Ground-state phase diagram of the hard-core lattice gas on the honeycomb lattice

The infinite honeycomb lattice consists of the integer points (x, y) with x − y not divisible by 3, with metric R² = x² + xy + y². Each site has an occupation n = 0 or 1, and H = Σ V nᵢnⱼ − Σ μ nᵢ, counting each pair once, with couplings labelled by symmetry class. No two particles may form a pair of class 1, 2, 3, 4, 5 or 6.

class | R² | example | pairs per site
1 | 1 | (1,0) to (0,1) | 3/2
2 | 3 | (2,0) to (0,1) | 3
3 | 4 | (−1,0) to (1,0) | 3/2
4 | 7 | (−2,0) to (0,1) | 3
5 | 9 | (−2,0) to (1,0) | 3
6 | 12 | (−2,0) to (0,2) | 3
7 | 13 | (4,0) to (0,1) | 3
9 | 19 | (−2,0) to (1,2) | 3
10 | 21 | (1,0) to (0,5) | 6

Bound the ground-state energy per site, E₀, for all real V₇, V₉, V₁₀ and μ.

With spatial averages θ = ⟨n⟩ and P = ⟨nᵢnⱼ⟩, the energy per site is E = −μθ + 3V₇P₇ + 3V₉P₉ + 6V₁₀P₁₀. An inequality that holds in every state of a small cluster can be averaged over all the cluster's symmetry images. That makes it a linear constraint on these moments in any configuration, periodic or not. Below, a, b, c, … are the values on a cluster's sites, in order, and brackets give the classes of their pairs.

On the 5-site cluster a (2,−2), b (1,−1), c (5,0), d (0,1), e (0,2) [ab, ad, ae, bd, be, de excluded; ac, ce in class 9; bc, cd in 10], L₁ = ⟨c(1−a)(1−b)(1−d)(1−e)⟩ = θ − 2P₉ − 2P₁₀ ≥ 0.
On the 10-site cluster a (2,−3), b (4,−3), c (−1,0), d (4,0), e (−1,1), f (0,1), g (2,1), k (3,1), l (0,2), m (1,2), add these lines, whose means follow the arrows:
  2(a + b) → 4θ
  −2(ae + bk) → −4P₇
  −2(ad + al + bc + bm) → −8P₉
  2(ck + de) − 2(ak + am + be + bl) → −4P₁₀
  2ek − (ag + bf) → 0, in a further class 8, with R² = 16
Over 33 allowed states the least sum is 0, so L₂ = θ − P₇ − 2P₉ − P₁₀ ≥ 0.
On a (0,−2), b (2,−2), c (0,−1), d (3,−1), e (−2,0), f (−1,0), g (2,1), k (3,1), l (−2,2), m (1,2), o (−1,3), p (1,3), add:
  c + f + g + m → 4θ
  −(bm + co + df + gl) − 2(cm + fg) → −8P₇
  −(ag + ck + em + fp) → −4P₉
  −(am + cp + eg + fk) → −4P₁₀
Over 47 allowed states the least sum is 0, so L₃ = θ − 2P₇ − P₉ − P₁₀ ≥ 0.
On a (1,−3), b (2,−2), c (0,−1), d (1,−1), e (3,−1), f (2,0), g (4,0), k (−1,1), l (0,1), m (2,1), o (0,2), p (−2,3), add:
  a + g + p → 3θ
  −(af + al + dg + dp + fp + gl) → −6P₇
  −(am + ao + bp + cg + ep + gk) → −6P₁₀
Over 32 allowed states the least sum is 0, so L₄ = θ − 2P₇ − 2P₁₀ ≥ 0.
On a (2,−2), b (3,−2), c (0,−1), d (1,−1), e (3,−1), f (4,−1), g (−1,0), k (1,0), l (2,0), m (4,0), o (−1,1), p (0,1), r (2,1), s (3,1), t (0,2), u (1,2), v (−1,3), w (1,3), add:
  2(c + f) − (g + m) − 2(a + b + d + e + k + l + o + p + r + s + t + u + v + w) → −26θ
  2(as + au + bo + bt) + dm + eg + gr + mp − 2(cu + cv + ft + fw) → 4P₇
  4(gw + mv) + 2(av + bw) − 2(cs + fo) → 8P₉
  4(cw + fv) + 2(aw + bv) + gs + mo − 3(cm + fg) → 8P₁₀
  2(dw + ev + os) − 6cf → 0, in class 8
Over 54 allowed states the least sum is −2, so L₅ = 1 − 13θ + 2P₇ + 4P₉ + 4P₁₀ ≥ 0.
On the sites of L₅, add:
  v + w − (c + f + g + m) − 2(a + b + d + e + k + l + o + p + r + s + t + u) → −26θ
  2(as + au + bo + bt) + cu + cv + dm + eg + ft + fw + gr + mp → 16P₇
  cs + fo − (av + bw) − 2(gw + mv) → −4P₉
  gs + mo − (aw + bv) − 2(cw + fv) → −4P₁₀
  2os − (dw + ev) → 0, in class 8
Over 54 allowed states the least sum is −2, so L₆ = 1 − 13θ + 8P₇ − 2P₉ − 2P₁₀ ≥ 0.
On a (2,−2), b (3,−2), c (0,−1), d (1,−1), e (3,−1), f (4,−1), g (−1,0), k (1,0), l (2,0), m (4,0), o (0,1), p (2,1), r (3,1), s (0,2), t (1,2), u (3,2), v (1,3), w (2,3), β (−1,4), γ (0,4), add:
  −(d + v) − 2(a + b + e + f + k + l + m + o + p + r + s + t + u + w) → −30θ
  2(ar + at + bs + ew + fs + kw + mo + ou) + dm + fv → 18P₇
  bv + du − (dβ + gv) → 0, in class 9
  2(au + bw + cm + eβ + fg + fγ + gr + mβ) + av + dw → 18P₁₀
  2bu − 2gβ → 0, in class 8
  2aw − 2cγ → 0, in a further class 11, with R² = 25
Over 92 allowed states the least sum is −2, so L₇ = 1 − 15θ + 9P₇ + 9P₁₀ ≥ 0.
On the sites of L₇, add:
  −(d + v) − 2(a + b + e + f + k + l + m + o + p + r + s + t + u + w) → −30θ
  2(ar + at + bs + dm + eg + ew + fs + fv + kw + mo + ou + rβ) → 24P₇
  bv + du − (dβ + gv) → 0, in class 9
  2(au + bw + cm + fg + fγ + mβ) + av + dw − (cv + dγ) → 12P₁₀
  2bu − 2gβ → 0, in class 8
  2aw − 2cγ → 0, in class 11
Over 92 allowed states the least sum is −2, so L₈ = 1 − 15θ + 12P₇ + 6P₁₀ ≥ 0.
On a (2,−2), b (3,−2), c (0,−1), d (1,−1), e (3,−1), f (4,−1), g (−1,0), k (1,0), l (2,0), m (4,0), o (−1,1), p (0,1), r (2,1), s (3,1), t (−2,2), u (0,2), v (1,2), w (3,2), β (1,3), γ (2,3), ζ (0,4), add:
  4(o + β) − (g + γ) − 3(c + w) − 4(a + b + d + e + f + k + l + m + p + r + s + u + v) → −52θ
  4(as + av + bu + dm + fu + mp) + 3(bo + cv + fβ + pw) + 2(eg + eγ) + gr + kγ − (oζ + tβ) → 40P₇
  3(cs + dw) − 4(bβ + fo) − 7(gβ + oγ) → −16P₉
  3(aw + cm) + bt + bγ + dγ + fg + fζ + gs − (gζ + tγ) − 4(aβ + mo) − 5(cβ + ow) → −8P₁₀
  3(bw + cf) + at + mζ − 4(dβ + os) → 0, in class 8
  aγ + gm − (cζ + tw) → 0, in class 11
  2cw − 2gγ → 0, in a further class 12, with R² = 27
Over 105 allowed states the least sum is −4, so L₉ = 1 − 13θ + 10P₇ − 4P₉ − 2P₁₀ ≥ 0.
On a (2,−2), b (3,−2), c (0,−1), d (1,−1), e (3,−1), f (4,−1), g (−1,0), k (1,0), l (2,0), m (4,0), o (−1,1), p (0,1), r (2,1), s (3,1), t (0,2), u (1,2), v (3,2), w (−1,3), β (1,3), γ (2,3), ζ (−1,4), η (0,4), add:
  o + w − (a + b + e + f + k + l + m + p + r + s + t + u + v + γ) → −12θ
  as + au + bt + eγ + ft + kγ + mp + pv − (cw + oη) → 6P₇
  −(aw + dζ + fo + gβ + mw + oγ) → −6P₉
  av + bγ + cm + fg + fη + mζ − (bw + cβ + dη + fw + mo + ov) → 0, in class 10
  bv + cf + mη − (dβ + ew + os) → 0, in class 8
  aγ − cη → 0, in class 11
Over 118 allowed states the least sum is −1, so L₁₀ = 1 − 12θ + 6P₇ − 6P₉ ≥ 0.
On the sites of L₁₀, add:
  −(a + b + v + γ) − 2(d + e + k + l + o + p + r + s + t + u + w + β) → −28θ
  as + au + bo + bt + eγ + kγ + pv + vw → 8P₇
  aw + bβ + dv + oγ → 4P₉
  2(cβ + dη + eζ + fw + gs + mo) + aβ + bw + dγ + ov → 16P₁₀
  2(dβ + ew + os) − 2(cf + gζ + mη) → 0, in class 8
Over 118 allowed states the least sum is −2, so L₁₁ = 1 − 14θ + 4P₇ + 2P₉ + 8P₁₀ ≥ 0.
On the sites of L₁₀, add:
  3(o + w) + g + ζ − (c + η) − 3(d + β) − 6(a + b + e + f + k + l + m + p + r + s + t + u + v + γ) → −84θ
  6(as + au + bt + eγ + ft + kγ + mp + pv) + 3(dm + fβ) + cu + kη − (gr + lζ) − 3(cw + oη) → 48P₇
  3(bβ + dv) + cs + eη − 3(aw + fo + mw + oγ) − 4(dζ + gβ) → −12P₉
  6(av + bγ) + 4(cm + fη) + 3(aβ + dγ + fg + mζ) + 2(eζ + gs) − (cβ + cζ + dη + fw + gη + mo) − 3(bw + ov) → 24P₁₀
  6bv + 2(cf + mη) − 3(ew + os) − 4gζ → 0, in class 8
  6aγ − (fζ + gm) − 4cη → 0, in class 11
  bη + cv − (aζ + gγ) → 0, in class 12
  aη + cγ − (bζ + gv) → 0, in a further class 13, with R² = 28
Over 118 allowed states the least sum is −6, so L₁₂ = 1 − 14θ + 8P₇ − 2P₉ + 4P₁₀ ≥ 0.
On the sites of L₁₀, add:
  −(f + m) − 2(a + d + e + k + l + o + p + r + s + t + u + w + β + γ) → −30θ
  2(as + au + eγ + kγ) + dm + ft + fβ + mp → 12P₇
  2(aw + oγ) + fo + mw → 6P₉
  2(aβ + bw + dγ + eζ + fg + fw + gs + mo + mζ + ov) + cβ + cζ + dη + gη → 24P₁₀
  2(dβ + ew + os) − (cf + mη) − 2(bv + gζ) → 0, in class 8
  2aγ − (fζ + gm) → 0, in class 11
Over 118 allowed states the least sum is −2, so L₁₃ = 1 − 15θ + 6P₇ + 3P₉ + 12P₁₀ ≥ 0.
On the sites of L₁₀, add:
  2(o + w) − (d + β) − 4(a + b + e + f + k + l + m + p + r + s + t + u + v + γ) → −54θ
  4(as + au + bt + eγ + ft + kγ + mp + pv) + 2(dm + eg + fβ + sζ) − 2(cw + oη) → 36P₇
  bβ + dv − 2(aw + fo + mw + oγ) − 3(dζ + gβ) → −12P₉
  4(av + bγ) + 2(cm + fg + fη + mζ) + aβ + dγ − 2(bw + cζ + fw + gη + mo + ov) − 3(cβ + dη) → 0, in class 10
  4bv + 2(cf + mη) − 2(dβ + ew + gζ + os) → 0, in class 8
  4aγ − 4cη → 0, in class 11
Over 118 allowed states the least sum is −4, so L₁₄ = 2 − 27θ + 18P₇ − 6P₉ ≥ 0.

These, with the obvious P₇ ≥ 0, P₉ ≥ 0 and P₁₀ ≥ 0, enclose a polytope with 11 vertices. As E is linear, its least value at a vertex bounds E₀ from below.

vertex | k with Lₖ = 0 | θ | P₇ | P₉ | P₁₀ | E
I | 1, 2, 3, 4 | 0 | 0 | 0 | 0 | 0
II | 1, 4, 6, 9 | 1/14 | 0 | 0 | 1/28 | (3V₁₀ − μ)/14
III | 3, 4, 5, 6, 10, 11, 12, 14 | 1/11 | 1/33 | 1/66 | 1/66 | (2V₇ + V₉ + 2V₁₀ − 2μ)/22
IV | 3, 4, 5, 11, 13 | 1/12 | 1/24 | 0 | 0 | (3V₇ − 2μ)/24
V | 2, 3, 7, 10, 11, 12, 13 | 1/12 | 1/36 | 1/36 | 0 | (V₇ + V₉ − μ)/12
VI | 5, 6, 7, 8, 11, 12, 13, 14 | 1/12 | 1/72 | 0 | 1/72 | (V₇ + 2V₁₀ − 2μ)/24
VII | 1, 2, 7, 8, 9, 10, 12, 14 | 1/15 | 0 | 1/30 | 0 | (3V₉ − 2μ)/30
VIII | 6, 8, 9, 14 | 2/27 | 0 | 0 | 1/54 | (3V₁₀ − 2μ)/27
IX | 4, 5, 6 | 2/23 | 1/46 | 0 | 1/46 | (3V₇ + 6V₁₀ − 4μ)/46
X | 1, 2, 3, 4, 6, 9, 10, 14 | 1/12 | 1/48 | 1/48 | 1/48 | (3V₇ + 3V₉ + 6V₁₀ − 4μ)/48
XI | 7, 8, 13 | 1/15 | 0 | 0 | 0 | −μ/15

Periodic structures realize these:
I: the empty lattice.
II: particles only where 4x − y ≡ 1 mod 21 (14-site √7×√7 cell).
III: particles only where 4x − y ≡ 1, 17 mod 33 (22-site cell).
IV: particles only where 2x + 7y ≡ 1, 14 mod 36 (24-site cell).
V: particles only at (4,0), (0,1), with periods (3,3), (6,−6) (24-site cell).
VI: particles only where 4x − y ≡ 1, 17 mod 36 (24-site cell).
VII: particles only where 7x − y ≡ 1, 20 mod 45 (30-site cell).
VIII: particles only at (4,−3), (0,1), (5,1), (0,5), with periods (9,0), (0,9) (54-site 3√3×3√3 cell).

No structure was found for IX, X or XI, so the bounds do not meet everywhere. At μ = 1, V₇ = 1, V₉ = 1, V₁₀ = 1, for example, XI and I give −1/15 ≤ E₀ ≤ 0, a gap of 47% of the range of the realized vertices' energies, 0 to 1/7. A structure found away from the vertices narrows this gap. A realized vertex is a ground state wherever no adjacent vertex (in brackets) is lower, for example:
VI: 13V₇ + 12V₉ + 2V₁₀ ≥ 2μ (III), V₇ ≥ V₁₀ (IV), V₇ + 2V₉ ≥ 2V₁₀ (V), 12V₉ + 2μ ≥ 5V₇ + 10V₁₀ (VII), 6V₁₀ + 2μ ≥ 9V₇ (VIII), 13V₇ + 26V₁₀ ≥ 2μ (IX), 2μ ≥ 5V₇ + 10V₁₀ (XI).
VII: 2μ ≥ 3V₉ (I), 45V₁₀ ≥ 21V₉ + μ (II), 15V₇ + 15V₁₀ ≥ 9V₉ + 4μ (III), 5V₇ ≥ V₉ + μ (V), 5V₇ + 10V₁₀ ≥ 12V₉ + 2μ (VI), 30V₁₀ ≥ 27V₉ + 2μ (VIII), 15V₇ + 30V₁₀ ≥ 9V₉ + 4μ (X), V₉ ≤ 0 (XI).
VIII: 39V₁₀ + μ ≥ 0 (II), 9V₇ ≥ 6V₁₀ + 2μ (VI), 27V₉ + 2μ ≥ 30V₁₀ (VII), 27V₇ + 27V₉ + 6V₁₀ ≥ 4μ (X), μ ≥ 15V₁₀ (XI).

The last table starts from the box in which each moment has its own range, and admits the Lₖ by cluster size. It counts the region's vertices and those that a structure realizes. The searches whose results were kept took 1 s, with candidate clusters and inequalities already listed.

inequalities | vertices | realized | relative volume
none | 16 | 1 | 3100000
up to 5 sites | 8 | 1 | 129000
up to 10 sites | 6 | 1 | 48500
up to 12 sites | 7 | 1 | 27000
up to 18 sites | 9 | 4 | 1.14
up to 20 sites | 17 | 8 | 1.04
up to 21 sites | 16 | 8 | 1.03
up to 22 sites | 11 | 8 | 1.00